Weighted clusters for the spin-1/2 XXZ model on the triangular lattice, Δ = −0.25

Spins 1/2 sit on the infinite triangular lattice. Its 2D cell has one site (A), and A(1,0) is A shifted by (1,0) cells. Each cell's three bonds are equivalent, with J = 1: A–A(1,0), A–A(0,1), A–A(1,−1).
H = Σ J (SˣᵢSˣⱼ + SʸᵢSʸⱼ + Δ SᶻᵢSᶻⱼ) counts each bond once, with Δ = −0.25 and ħ = 1. Bound the ground-state energy per site, e.

Bounds are rounded outwards (lower ones down, upper ones up), and a tiny safety margin can shift even round values. Unless stated otherwise, gaps and percentages come from the printed numbers.

Let t be the mean of ⟨SˣSˣ + SʸSʸ⟩ over the bonds and z that of ⟨SᶻSᶻ⟩ over the bonds. Then e = 3t − 0.75 z. One bond splits by its total Sᶻ, with levels −0.4375, 0.5625, −0.0625. Term by term, e ≥ −3 × 0.4375 = −1.3125.

Any state bounds e from above. These repeat a unit along the given cell vectors, perhaps with commuting or disjoint gates on top, so that interval arithmetic can evaluate them on the infinite lattice.
optimized unit | repeated by | e ≤
three unentangled spins | (1,1) (1,−2) | −0.375 + 10⁻⁶
three spins with 9 commuting gates exp(−iθSᶻSᶻ), one a bond, in local axes | (1,1) (1,−2) | −0.3816
one 16-site and one 2-site cluster | (4,−2) (1,4) | −0.3803
one 15-site cluster joined by two 4-site and one 3-site gate | (3,−3) (1,4) | −0.3830

For Anderson's cluster bound, spread one cell's total couplings, 3 for t and −0.75 for z, over the matching terms in a cluster, to make an operator W. Averaged over its symmetry copies, ⟨W⟩ = e in the ground state, so e ≥ λ for its lowest eigenvalue λ. The weights can be tuned, and other terms added with weights that cancel over equivalent places, since neither changes that average. These are six of 43 clusters tried with tuned weights, each the best trade-off of bound and simplicity in its size range, except V, picked as a weaker contrast:
I, a triangle: A, A(1,0), A(0,1)
II, A with its six neighbours: A, A(1,0), A(−1,0), A(0,1), A(0,−1), A(1,−1), A(−1,1)
III, A with its six neighbours and two further sites: A, A(−1,0), A(0,−1), A(−1,1), A(1,0), A(0,1), A(1,−1), A(−1,−1), A(−2,1)
IV, a triangle with its nine neighbours: A, A(1,0), A(0,1), A(1,1), A(1,−1), A(−1,1), A(−1,0), A(0,−1), A(2,0), A(0,2), A(2,−1), A(−1,2)
V, a triangle with three of its nine neighbours and six further sites: A, A(1,0), A(0,1), A(1,1), A(1,−1), A(−1,1), A(2,1), A(−2,1), A(1,2), A(1,−2), A(2,−2), A(−2,2)
VI, A with its six neighbours and six further sites: A, A(1,0), A(−1,0), A(0,1), A(0,−1), A(1,−1), A(−1,1), A(1,1), A(−1,−1), A(2,−1), A(−2,1), A(1,−2), A(−1,2)

The table has certified lower bounds on e, with the number of free weights in brackets. The gap is from a row's best bound to the best trial state's energy, relative to that energy's magnitude, 0.3830.
cluster | sites | bonds | equal weights | tuned weights | added pair terms | added four-site terms | gap | seconds
I | 3 | 3 | −0.4376 | none free | none free | not run | 14% | <0.1
II | 7 | 12 | −0.4803 | −0.4132 (2) | none free | −0.4117 (3) | 7.5% | 0.4
III | 9 | 16 | −0.4833 | −0.4058 (16) | −0.4016 (34) | not run | 4.9% | 1
IV | 12 | 24 | −0.4583 | −0.3991 (8) | −0.3971 (18) | not run | 3.7% | 3
V | 12 | 18 | −0.4376 | −0.4158 (6) | −0.4099 (14) | not run | 7.0% | 2
VI | 13 | 24 | −0.4732 | −0.3979 (4) | −0.3960 (10) | not run | 3.4% | 2
On VI, tuned weights close 83% of the gap from −0.4732 and added pair terms 2.1%. The 9 sites of III beat the 12 of V by 0.0083.

Number the sites of IV from 1 to 12. Each row's terms share its weight evenly.
for | terms | equal weight | mean in a ground state of that W | tuned weight
t | 1–2, 1–3, 2–3 | 0.375 | −0.160 | 0.83
t | 1–5, 1–6, 2–4, 2–5, 3–4, 3–6 | 0.75 | −0.143 | 1.08
t | 1–7, 1–8, 2–9, 2–11, 3–10, 3–12 | 0.75 | −0.035 | 0.61
t | 4–9, 4–10, 5–8, 5–11, 6–7, 6–12 | 0.75 | −0.237 | 0.39
t | 7–8, 9–11, 10–12 | 0.375 | −0.353 | 0.09
z | 1–2, 1–3, 2–3 | −0.09375 | −0.072 | −0.22
z | 1–5, 1–6, 2–4, 2–5, 3–4, 3–6 | −0.1875 | −0.055 | −0.29
z | 1–7, 1–8, 2–9, 2–11, 3–10, 3–12 | −0.1875 | −0.021 | −0.05
z | 4–9, 4–10, 5–8, 5–11, 6–7, 6–12 | −0.1875 | −0.069 | −0.15
z | 7–8, 9–11, 10–12 | −0.09375 | −0.127 | −0.04
Equal weights let t be −0.353 on 7–8 but −0.035 on the equivalent 1–7. Tuning gives these two terms the weights 0.030 and 0.10, and both means become −0.143 in a mixture of the tuned W's lowest states. For total Sᶻ = 0, 1, 2, 3, 4, W's lowest levels are −0.3992, −0.3964, −0.3883, −0.3746, −0.3434, and no other sector goes below the least of them. With these rounded weights, interval Cholesky factorization proves W ≥ −0.3992, so e ≥ −0.3992. The table's −0.3991 comes from a separate certificate, with the weights tuned to seven decimals.

That optimum still tells apart operators that the lattice makes equivalent. Added terms equalize the sets (a), (b) and (c) in turn, each the best of up to four tried, using six of the ten further free weights.
set | added terms | mean just before its turn | weight
(a) | SˣSˣ + SʸSʸ on 1–9, 1–10, 2–7, 2–12, 3–8, 3–11 | −0.108 | 0.019
(a) | SˣSˣ + SʸSʸ on 4–5, 4–6, 5–6 | −0.120 | 0.032
(a) | SˣSˣ + SʸSʸ on 7–12, 8–11, 9–10 | −0.131 | −0.051
(b) | SˣSˣ + SʸSʸ on 1–4, 2–6, 3–5 | 0.233 | −0.01
(b) | SˣSˣ + SʸSʸ on 1–11, 1–12, 2–8, 2–10, 3–7, 3–9 | 0.235 | −0.07
(b) | SˣSˣ + SʸSʸ on 4–11, 4–12, 5–7, 5–9, 6–8, 6–10 | 0.259 | 0.08
(c) | Sᶻ₁Sᶻ₉, Sᶻ₁Sᶻ₁₀, Sᶻ₃Sᶻ₁₁, Sᶻ₂Sᶻ₇, Sᶻ₃Sᶻ₈, Sᶻ₂Sᶻ₁₂ | −0.010 | 0.073
(c) | Sᶻ₄Sᶻ₅, Sᶻ₄Sᶻ₆, Sᶻ₅Sᶻ₆ | −0.018 | −0.068
(c) | Sᶻ₇Sᶻ₁₂, Sᶻ₈Sᶻ₁₁, Sᶻ₉Sᶻ₁₀ | −0.014 | −0.005
The ten earlier weights are now 0.835, 1.06, 0.658, 0.367, 0.08, −0.161, −0.302, −0.064, −0.188, −0.035. With this rounding, W ≥ −0.3973, so e ≥ −0.3973, a gain of 0.0019. With unrounded weights, the three steps bring 44.5%, 34.9% and 20.6% of the gain. The table's −0.3971 comes from a separate certificate, with all 18 free weights tuned to seven decimals.

The best lower bound is the table's entry for VI with added pair terms, whose certificate isn't printed. So −0.3960 ≤ e ≤ −0.3830, which is 0.0080 to 0.0210 below the unentangled state's −0.375. Diagonalizing 12 sites with periods (3,0) (2,−4) gives an uncertified −0.3965, which the lower bound rules out for the infinite lattice.
uncertified mean | optimum of cluster VI | best trial state | difference × coefficient in e
t | −0.1409 | −0.1323 | 0.0258
z | −0.0357 | −0.0187 | −0.0128
The last column adds up to 0.0130, which is cluster VI's gap.

Retuning cluster IV, without added terms, at other values of Δ gives these bounds, beside its uncertified means:
Δ | e ≥ | t | z
−0.85 | −0.6376 | 0.00 | 0.25
−0.65 | −0.4876 | 0.00 | 0.25
−0.45 | −0.3790 | −0.14 | −0.03
−0.05 | −0.4261 | −0.14 | −0.05
0.15 | −0.4575 | −0.14 | −0.06
0.55 | −0.5289 | −0.14 | −0.06
Used as a trial state at another Δ, the original ground state has energy e + (3z)(Δ + 0.25), which can't be below that row's bound. Since e ≤ −0.3830, Δ = 0.55 gives z ≥ (−0.5289 + 0.3830)/2.4 ≥ −0.061 and Δ = −0.45 gives z ≤ (−0.3790 + 0.3830)/(−0.6) ≤ −0.006.